Proving Temple's hypothesis for ¹Σ⁺, ³Σ⁺ and ³Π in He₂H³⁺ (line with spacings R and 2R, R = 1.25 bohr)

Two electrons move in the continuum around fixed nuclei: He(1), H and He(2) lie on a line in that order, with spacings R and 2R, where R = 1.25. In atomic units Ĥ = h₁ + h₂ + 1/r₁₂, with h = −∇²/2 − 2/r_He(1) − 1/r_H − 2/r_He(2). Energies omit the nuclear repulsion, 2/1.25 + 2/2.5 + 4/3.75 ≈ 3.467. The point group is C∞v, of whose rotations about the z axis only multiples of 45° are used to sort the states. In each of the sectors ¹Σ⁺ (totally symmetric), ³Σ⁺ and ³Π (transforming like x), the levels are E₀ ≤ E₁ ≤ …, with each multiplet counted once. How much repulsion must a bound on E₁ keep for Temple's inequality to bound E₀?

Bounds are rounded outwards (lower ones and ρ down, upper ones up). Gaps and widths come from the printed numbers, and the gaps are rounded up.

For a normalized ψ of K symmetrized correlated Gaussians, λ = ⟨Ĥ⟩ is an upper bound and r = (Ĥ − λ)ψ is the residual. If λ < ρ ≤ E₁, then (Ĥ − E₀)(Ĥ − ρ) ≥ 0, which gives Temple's E₀ ≥ λ − ‖r‖²/(ρ − λ). Even with half its kinetic energy, h is certified to stay above −6.2. So with T the electrons' kinetic energy and any s > 0, Ĥ + c ≥ (T + s)/2 for c = 12.4 + s/2. Dividing the product by Ĥ + c discounts the residual's short wavelengths, and gives the weighted bound E₀ ≥ λ − μ(ρ + c)/(ρ − λ) for a certified μ ≥ 2⟨r|(T + s)⁻¹|r⟩. Both norms are rounded up far enough to cover the rounding of λ.

The states of h below −0.82 are counted by the eigenvalues above 1 of its Birman–Schwinger kernel. Expanding that in 1518 Sturmians, with a bound on the rest, shows that eigenvalue number 18 is at most 0.959, so there are only 17: 7×σ + 4×π + δ. Gaussian orbitals |i⟩ approximate those, and 5×σ + 3×π + δ more, marked °, allow for correlation. Bounds on their residuals prove h ≥ Σ eᵢ|i⟩⟨i| − 0.82(1 − P), where P projects on all 30. These are the main ones used below, with their radius about the centre of charge, their mean inverse distance from each kind of centre (which shows where they sit) and their e:

orbital | √⟨r²⟩ | ⟨1/r_He(1)⟩ | ⟨1/r_H⟩ | ⟨1/r_He(2)⟩ | e
1σ | 1.75 | 1.90 | 0.97 | 0.29 | −3.408
2σ | 2.09 | 0.29 | 0.42 | 1.95 | −2.950
3σ | 1.56 | 0.86 | 1.14 | 0.50 | −2.126
1π | 2.20 | 0.56 | 0.60 | 0.35 | −1.599
4σ | 2.9 | 0.53 | 0.55 | 0.33 | −1.358
2π | 2.7 | 0.40 | 0.41 | 0.51 | −1.285
6σ | 2.9 | 0.53 | 0.47 | 0.51 | −1.117
3π | 3.8 | 0.34 | 0.37 | 0.30 | −0.896
4π | 3.9 | 0.33 | 0.32 | 0.31 | −0.854
8σ° | 2.8 | 0.76 | 0.98 | 0.41 | −0.679
5π° | 2.9 | 0.51 | 0.45 | 0.64 | −0.618
7π° | 3.1 | 0.68 | 0.50 | 0.55 | −0.256

Without repulsion a configuration has its bare energy, the sum of its e. A state with an electron outside P is only known to lie above −3.408 − 0.82 = −4.228, a ceiling on every bound from these orbitals. Bazley's projection restores part of the repulsion: by Cauchy–Schwarz, 1/r₁₂ is at least the operator that is (Q r₁₂ Q)⁻¹ on a set Q of configurations and 0 elsewhere, so that replacement lowers every level. A bound is set either by an eigenvalue of the matrix inside Q or by something left outside. Q starts from the lowest two configurations. Each later step adds the lowest one outside if that holds the bound down, and otherwise the one that gains most at that step. The first few give a certificate: with their bare energies D on a diagonal and a rounded matrix M ≥ Q r₁₂ Q, completing squares in D + M⁻¹ − x leaves as many negative ones as there are eigenvalues below x. That is done with the exact M⁻¹ and shown rounded, without terms under 0.0005, and rounding M and x can leave it a little below the table's row for the same configurations. The conclusions use each table's last row, and not these short certificates. Each table also shows how far below λ the two bounds on E₀ fall with that ρ, rounded up.

¹Σ⁺ has 12·13/2 (σ⊗σ) + 7·8/2 (π⊗π) + 2·3/2 (δ⊗δ) = 109 configurations. With K = 256 (21 s), λ = −6.0685112, ‖r‖² = 0.0886, s = 2, c = 13.4 and μ = 3.42×10⁻⁶.

added to Q | its bare energy | ρ set by | ρ | ρ − λ | Temple gap | weighted gap
nothing |  | 1σ 2σ | −6.358 | −0.2894888 | no bound | no bound
(1σ)² | −3.408 − 3.408 = −6.816 | Q's matrix | −5.932 | 0.1365112 | 0.650 | 0.0001871
1σ 2σ | −3.408 − 2.950 = −6.358 | Q's matrix | −5.907 | 0.1615112 | 0.549 | 0.0001587
1σ 4σ | −3.408 − 1.358 = −4.766 | (2σ)² | −5.900 | 0.1685112 | 0.526 | 0.0001523
(2σ)² | −2.950 − 2.950 = −5.900 | Q's matrix | −5.892 | 0.1765112 | 0.502 | 0.0001455
1σ 8σ° | −3.408 − 0.679 = −4.087 | Q's matrix | −5.880 | 0.1885112 | 0.470 | 0.0001365
1σ 3σ | −3.408 − 2.126 = −5.534 | Q's matrix | −5.872 | 0.1965112 | 0.451 | 0.0001311
all 109 |  | Q's matrix | −5.794 | 0.2745112 | 0.323 | 0.0000948

In this order it takes one configuration to lift ρ above λ. For the first three, with x = −5.894:

rows of M | rows of M⁻¹, to four decimals | diagonal of D + M⁻¹ − x
1.132  −0.202  −0.245 | 0.9120  0.0541  0.0876 | −0.0100
−0.202  3.495  −0.057 | 0.0541  0.2894  0.0115 | −0.1746
−0.245  −0.057  2.585 | 0.0876  0.0115  0.3954 | 1.5234

The quadratic form is about 1.523(v₃ + 0.058v₁ + 0.008v₂)² − 0.175(v₂ − 0.306v₁)² + 0.0014v₁². Outside Q nothing is below (2σ)² at −5.900, so E₁ ≥ −5.9.

³Σ⁺ has 12·11/2 (σ⊗σ) + 7·6/2 (π⊗π) + 2·1/2 (δ⊗δ) = 88 configurations. With K = 256 (20 s), λ = −6.0620792, ‖r‖² = 0.0827, s = 2, c = 13.4 and μ = 1.62×10⁻⁶.

added to Q | its bare energy | ρ set by | ρ | ρ − λ | Temple gap | weighted gap
nothing |  | 1σ 3σ | −5.534 | 0.5280792 | 0.157 | 0.0000242
1σ 2σ | −3.408 − 2.950 = −6.358 | 1σ 3σ | −5.534 | 0.5280792 | 0.157 | 0.0000242
1σ 3σ | −3.408 − 2.126 = −5.534 | 2σ 3σ | −5.076 | 0.9860792 | 0.0839 | 0.0000137
2σ 3σ | −2.950 − 2.126 = −5.076 | Q's matrix | −5.029 | 1.0330792 | 0.0801 | 0.0000132
1σ 6σ | −3.408 − 1.117 = −4.525 | Q's matrix | −5.023 | 1.0390792 | 0.0796 | 0.0000131
3σ 4σ | −2.126 − 1.358 = −3.484 | Q's matrix | −5.017 | 1.0450792 | 0.0792 | 0.0000130
3σ 8σ° | −2.126 − 0.679 = −2.805 | Q's matrix | −5.013 | 1.0490792 | 0.0789 | 0.0000130
all 88 |  | Q's matrix | −4.985 | 1.0770792 | 0.0768 | 0.0000127

Dropping the repulsion already gives ρ > λ. For the first three, with x = −5.032:

rows of M | rows of M⁻¹, to four decimals | diagonal of D + M⁻¹ − x
3.55  −0.30  −0.48 | 0.2921  0.0429  0.0499 | −1.0339
−0.30  2.02  0.02 | 0.0429  0.5014  0.0038 | −0.0006
−0.48  0.02  2.79 | 0.0499  0.0038  0.3670 | 0.3230

The quadratic form is about −1.034(v₁ − 0.041v₂ − 0.048v₃)² + 0.325(v₃ + 0.018v₂)² + 0.0011v₂². Outside Q nothing is below 1σ 4σ at −4.766, so E₁ ≥ −5.032, against the table's −5.029.

³Π has 12·7 (σ⊗π) + 7·2 (π⊗δ) = 98 configurations. With K = 256 (36 s), λ = −4.563426, ‖r‖² = 0.0854, s = 5, c = 14.9 and μ = 2.16×10⁻⁵. This ψ also reaches ³Φ, which Bazley's bound puts above −4.228.

added to Q | its bare energy | ρ set by | ρ | ρ − λ | Temple gap | weighted gap
nothing |  | 1σ 2π | −4.693 | −0.129574 | no bound | no bound
1σ 1π | −3.408 − 1.599 = −5.007 | Q's matrix | −4.581 | −0.017574 | no bound | no bound
1σ 2π | −3.408 − 1.285 = −4.693 | 2σ 1π | −4.549 | 0.014426 | 5.92 | 0.015499
2σ 1π | −2.950 − 1.599 = −4.549 | Q's matrix | −4.349 | 0.214426 | 0.399 | 0.001063
1σ 5π° | −3.408 − 0.618 = −4.026 | Q's matrix | −4.343 | 0.220426 | 0.388 | 0.001035
1σ 7π° | −3.408 − 0.256 = −3.664 | Q's matrix | −4.340 | 0.223426 | 0.383 | 0.001021
1σ 4π | −3.408 − 0.854 = −4.262 | Q's matrix | −4.337 | 0.226426 | 0.378 | 0.001008
all 98 |  | Q's matrix | −4.324 | 0.239426 | 0.357 | 0.000955

In this order it takes two configurations to lift ρ above λ. For the first three, with x = −4.351:

rows of M | rows of M⁻¹, to four decimals | diagonal of D + M⁻¹ − x
2.35  −0.59  −0.06 | 0.4456  0.0791  0.0095 | −0.2104
−0.59  3.33  −0.05 | 0.0791  0.3144  0.0063 | −0.0276
−0.06  −0.05  3.24 | 0.0095  0.0063  0.3089 | 0.1109

The quadratic form is about −0.210(v₁ − 0.376v₂ − 0.045v₃)² + 0.111(v₃ + 0.089v₂)² + 0.0013v₂². Outside Q nothing is below 1σ 3π at −4.304, so E₁ ≥ −4.351, against the table's −4.349.

Below, E₀ is enclosed by λ and the smallest gap. Separate Ritz calculations bound E₁ from above. The width of E₀'s enclosure is given relative to the ionization energy (the ion's ground energy, from a separate trial function, less this level's upper bound: −3.407 + 6.068 = 2.661 for ¹Σ⁺, −3.407 + 6.062 = 2.655 for ³Σ⁺, −3.407 + 4.563 = 1.156 for ³Π).

sector | leading configurations of E₀ → E₁ (uncertified) | E₀ | width | E₁ | E₁ − E₀
¹Σ⁺ | 1σ 2σ (94%) → (1σ)² (88%) | [−6.0686060, −6.0685112] | 0.0036% | [−5.794, −5.724] | [0.274, 0.345]
³Σ⁺ | 1σ 2σ (over 99%) → 1σ 3σ (96%) | [−6.0620919, −6.0620792] | 0.00048% | [−4.985, −4.973] | [1.077, 1.090]
³Π | 1σ 1π (81%) → 1σ 2π (77%) | [−4.564381, −4.563426] | 0.083% | [−4.324, −4.306] | [0.239, 0.259]

The second Ritz value of ψ's Gaussians, −4.968 in ³Σ⁺, is above E₁ and would be a false ρ. The lowest triplet is ³Σ⁺, as the same methods give ³Π ≥ −4.564381 and at least −4.228 in every other sector.